Ground-state bootstrap of two coupled Kerr oscillators with two-photon driving

Bosonic modes a and b have, with no cut-off on the number of quanta,
  H = a†²a² − a†a + (a†² + a²) + 2b†²b² + 2b†b − 0.5(a†²b + b†a²).
Bound its lowest eigenvalue E₀ on both sides.

Bounds, including derived ones, are rounded outwards (lower ones down, upper ones up). Widths and growth factors come from the printed numbers, and keep two significant digits.

Means are taken in a ground state, averaged over a → −a and complex conjugation, so they are real. The equations of motion are
  [a, H] = 2a†a² − a†b + 2a† − a
  [b, H] = 4b†b² − 0.5a² + 2b
Stationarity, ⟨[O, H]⟩ = 0, gives
  O = b: 4⟨b†b²⟩ − 0.5⟨a²⟩ + 2⟨b⟩ = 0
  O = a²: 4⟨a†a³⟩ − 2⟨a†ab⟩ + 4⟨a†a⟩ − ⟨b⟩ + 2 = 0
  O = b²: 8⟨b†b³⟩ − ⟨a²b⟩ + 8⟨b²⟩ = 0
  O = b†a²: 4⟨a†b†a³⟩ − 4⟨b†²a²b⟩ + 0.5⟨a†²a²⟩ − 2⟨a†b†ab⟩ − 2⟨b†a²⟩ + 4⟨a†ab⟩ − ⟨b†b⟩ + 2⟨b⟩ = 0
No operator lowers the ground energy, so ⟨O†[H, O]⟩ ≥ 0:
  O = a: −2⟨a†²a²⟩ + ⟨b†a²⟩ − 2⟨a²⟩ + ⟨a†a⟩ ≥ 0
  O = a†: 2⟨a†²a²⟩ − ⟨b†a²⟩ + 2⟨a²⟩ + 3⟨a†a⟩ − 1 ≥ 0
  O = b: −4⟨b†²b²⟩ + 0.5⟨b†a²⟩ − 2⟨b†b⟩ ≥ 0
  O = b†: 4⟨b†²b²⟩ − 0.5⟨b†a²⟩ + 10⟨b†b⟩ + 2 ≥ 0
  O = a†a: 2⟨b†a²⟩ − 4⟨a²⟩ ≥ 0
  O = a†b: 2⟨a†²b†a²b⟩ − 4⟨a†b†²ab²⟩ + 0.5⟨a†b†a³⟩ − ⟨b†²a²b⟩ + 2⟨b†a²b⟩ + ⟨a†b†ab⟩ − 4⟨b†²b²⟩ + 0.5⟨b†a²⟩ − 3⟨b†b⟩ ≥ 0

For a short certificate, H equals −2.8 + v†Gv, where the positive pivots of G's Gaussian elimination show that it is a sum of squares:
  v = (b², a², a†a, a†², b, b†, 1), G = [2, 0, 0, 0, 0, 0, −0.1081; 0, 0.55318, −0.1183, 0, −0.4956, 0.01281, 0.9355; 0, −0.1183, 0.4103, 0.1183, 0.0202, −0.0202, −0.77819; 0, 0, 0.1183, 0.03652, −0.01281, −0.0044, −0.1721; 0, −0.4956, 0.0202, −0.01281, 1.98949, 0.1081, −0.0948; 0, 0.01281, −0.0202, −0.0044, 0.1081, 0.01051, 0.0948; −0.1081, 0.9355, −0.77819, −0.1721, −0.0948, 0.0948, 2.71645], pivots ≈ 2.0, 0.55, 0.39, 1.7×10⁻⁴, 0.44, 5.8×10⁻⁴, 0.013
So E₀ ≥ −2.8.

By themselves, squares O†O with O above degree 2 add nothing, since their leading terms can't cancel. They count in the rows that impose both ⟨O†O⟩ ≥ 0 and ⟨O†[H, O]⟩ ≥ 0. The table has the least and greatest ⟨H⟩ that the constraints allow, for all O up to a degree, from exactly checked semidefinite duals. The width between them is relative to 0.156, the best upper bound's gain over the best coherent state, whose energy is about −2.531.

constraints | free moments | lower | upper | width | seconds
squares only | 21 | −2.785 | none | — | 0.04
both, degree 2 | 31 | −2.785 | −1.086 | 11 | 0.09
both, degree 3 | 69 | −2.727 | −2.604 | 0.79 | 0.6
both, degree 4 | 127 | −2.686861716 | −2.68686085 | 5.6×10⁻⁶ | 7

A trial state with 30 oscillator states a mode gives E₀ ≤ −2.686861714. With constraints left out at degree 4, and a looser tolerance that alone can cost up to 2×10⁻⁹, each bound's distance from the opposite end of the best interval, [−2.686861716, −2.686861714], grows by the factor in brackets:

restriction | lower | upper
O above degree 2 only annihilates | −2.760 (×3.7×10⁷) | −2.600 (×1.0×10⁵)
O above degree 2 has at most one creation operator | −2.686881 (×9600) | −2.635 (×60000)
no O above degree 2 mixes modes | −2.68720 (×1.7×10⁵) | −2.627 (×69000)
⟨O†[H, O]⟩ ≥ 0 only to degree 3, stationarity kept | −2.686861720 (×3.0) | −2.6847 (×2500)
⟨O†O⟩ only to degree 3 | −2.6881 (×6.2×10⁵) | −2.638 (×56000)

With ⟨H⟩ at most the trial state's energy, the constraints bound other means, beside uncertified values.

mean of | certified at degree 4 | an optimum with squares only
a†a | [1.74413, 1.74414] | 1.89
b†b | [0.12725, 0.12726] | 0.13
a†²a² | [2.51402, 2.51403] | 2.61
a†² + a² | [−3.16059, −3.16058] | −3.20
a†b†ab | [0.20869, 0.20870] | 0.23

The best coherent state, rounded to a = 1.3i and b = −0.3, gives E₀ ≤ −2.524. On the Fock states |1, 0⟩, |1, 1⟩, |3, 0⟩, |3, 1⟩, |5, 0⟩,
  H = [−1, 0, √6, 0, 0; 0, 1, −0.5√6, √6, 0; √6, −0.5√6, 3, 0, 2√5; 0, √6, 0, 5, −√5; 0, 0, 2√5, −√5, 15],
and the vector (1, −0.33, −0.66, 0.16, 0.19) gives E₀ ≤ −2.613. The ratio ⟨a†²a²⟩/⟨a†a⟩² is in [0.8264, 0.8265], so the number distribution is narrower than Poisson's. The covariance of a†a and b†b is negative, in [−0.01327, −0.01324].